Gap of a valence-bond solid of spins 2 and 3

An infinite chain repeats the sites A, B, C, D, of spins 2, 2, 3, 3. H = Σhᵢ has P(4) on AB, P(3) + P(4) + P(5) on BC, P(4) + P(5) + P(6) on CD and P(3) + P(4) + P(5) on DA, where P(J) projects two neighbours on total spin J. Bound the bulk gap Δ.

All bounds are rounded outwards (lower ones down, upper ones up). The percentage width comes from the printed bounds, as does the percentage after “at least”, which is rounded down.

The ground state Ω has n = 1, 3, 3, 3 spin-½ singlets on AB, BC, CD, DA, which caps J at 3, 2, 3, 2, and is unique by the AKLT argument. With x = Sᵢ·Sᵢ₊₁:
AB: J = 0, 1, 2, 3, 4 has x = −6, −5, −3, 0, 4, so h = (x + 6)(x + 5)(x + 3)x/2520
BC, DA: J = 1, 2, 3, 4, 5 has x = −8, −6, −3, 1, 6, so h = (x + 8)(x + 6)(3x² − 26x + 63)/2520
CD: J = 0, 1, 2, 3, 4, 5, 6 has x = −12, −11, −9, −6, −2, 3, 9, so h = (x + 12)(x + 11)(x + 9)(x + 6)(2x² − 26x + 75)/340200

Upper bounds. The single mode ΣuᵢSᵢᶻΩ is orthogonal to Ω. Sᵢᶻ raises a bond's total spin J by at most 1, so the bond costs K|uᵢ − uᵢ₊₁|², with K the product of the top J's probability, the mean squared matrix element and the first penalty. Correlations are ⟨SᵢᶻSⱼᶻ⟩ = (Sᵢ+1)(Sⱼ+1)/3 times −n/(n+2) for each bond between.
bond | J: probability | squared element | K | −n/(n+2)
AB | 0: 1/10, 1: 27/100, 2: 7/20, 3: 7/25 | 3 → 4: 3/7 | 3/25 | −1/3
BC | 1: 3/5, 2: 2/5 | 2 → 3: 6/5 | 12/25 | −3/5
CD | 0: 1/7, 1: 12/35, 2: 12/35, 3: 6/35 | 3 → 4: 11/7 | 66/245 | −3/5
DA | 1: 3/5, 2: 2/5 | 2 → 3: 6/5 | 12/25 | −3/5
For uᵢ = (−1)ⁱ a cell has energy 6612/1225 and squared norm 1406/29, so Δ ≤ 0.112. Multiplying uᵢ by 1, 1, 2, 2 on A, B, C, D changes these to 16452/1225 and 3606/29, so Δ ≤ 0.109. Optimizing a plane wave that alters Ω's matrix-product tensors on 1, 2 sites (34, 180 parameters, 0.1 s) gives Δ ≤ 0.102, 0.0745 at a phase per cell of 0. On 1 site, waves with Sᶻ = 0, 1, 2 give 0.102, 0.102, 0.329.

On three sites the penalized spins of the two bonds overlap by 6j symbols. The lowest sectors of h₁ + h₂ with several states in which both bonds can be penalized:
sites | total spin | bond spins | overlaps | least nonzero level
ABC | 2 | 4 × 3,4 | [[√21/14,1/14]] | (E − 1)(98E² − 196E + 87) = 0, E = (14 − √22)/14
ABC | 3 | 4 × 3,4,5 | [[√385/35,√55/35,√5/70]] | (E − 1)²(980E² − 1960E + 627) = 0, E = (70 − √1765)/70
ABC | 4 | 4 × 3,4,5 | [[√231/21,3/7,1/√84]] | (E − 1)²(196E² − 392E + 55) = 0, E = (14 − √141)/14
BCD | 2 | 3,4,5 × 4 | [[√385/35], [√55/35], [√5/70]] | (E − 1)²(980E² − 1960E + 627) = 0, E = (70 − √1765)/70
BCD | 3 | 3,4,5 × 4,5 | [[√77/14,√77/21], [1/2,1/7], [1/7,1/42]] | (E − 1)(57624E⁴ − 230496E³ + 296254E² − 131516E + 9075) = 0, E = 0.08382
BCD | 4 | 3,4,5 × 4,5,6 | [[√231/154,2/3,√286/66], [69√55/770,4√105/105,√(13/2310)], [3√2145/385,√455/210,1/√6930]] | (E − 2)(24696E⁴ − 98784E³ + 141750E² − 85932E + 18271) = 0, E = 0.4901
DAB has the same least levels as ABC.
CDA has the same least levels as BCD.
Over all sectors, listed or not, the nonzero levels are at least 0.1518 on ABC and DAB; 0.0838 on BCD and CDA. As H² ≥ Σ(hᵢ + hᵢ₊₁)² − Σhᵢ², and h² is at most its largest weight times h, H² ≥ γH holds with γ, set by CD, equal to 0.0838 + 0.0838 − 1, which is not positive.

Lower bounds. Let εₘ be the least nonzero level of m consecutive terms with open ends. Terms more than 1 apart commute, so their products are ≥ 0, and ‖h‖ ≤ 1. Squaring the block and adding its translates, as Knabe did, then gives Δ ≥ (mεₘ − 1)/(m − 1), which no length below makes positive. More flexibly, a semidefinite program makes Σᵢⱼhᵢhⱼ/(m − |i − j|) − γΣhᵢ/m + Y⊗1 − 1⊗Y ≥ 0 on the block, where Y acts on the excited states of m − 1 terms, within each total spin. Over all translates Y cancels and only distant products are missing, so H² ≥ γH and Δ ≥ γ.
m | largest matrix | εₘ ≥ | its total spin and sites | unknowns in Y | γ | seconds
2 | 5 | 0.0838 | 3, BCD | 10 | fails (≈ −0.76) | 0.09
3 | 22 | 0.0727 | 1, BCDA | 206 | fails (≈ −0.051) | 0.5
4 | 120 | 0.0789 | 3, ABCDA | 4585 | 0.0554 | 26

What mattered at m = 4. Each version of that inequality is limited by a worst block state (uncertified), whose products at distance 0, 1, … add up to about the best γ, in units of its energy. With Y = 0 it has 19, 31, 31, 19% of its energy on successive terms (averaged over degenerate states), whereas Y forces equal shares, on average over where the block starts.
version | % of its energy in the leading parts of h | products by distance | γ
Y = 0 | CD(4): 32, BC(3): 20, DA(3): 20, AB(4): 12, the rest: 16 | 1.000, −1.279, 0.123, 0.003 | none
no products beyond distance 1 | CD(4): 27, BC(3): 18, DA(3): 18, AB(4): 18, the rest: 19 | 1.000, −1.267 | none
full | CD(4): 36, BC(3): 20, DA(3): 20, AB(4): 14, the rest: 10 | 1.0000, −1.1232, 0.1722, 0.0065 | 0.0554

So 0.0554 ≤ Δ ≤ 0.0745, a width of 26% of the upper bound. The bound from the best explicit u above is too high by at least 46%.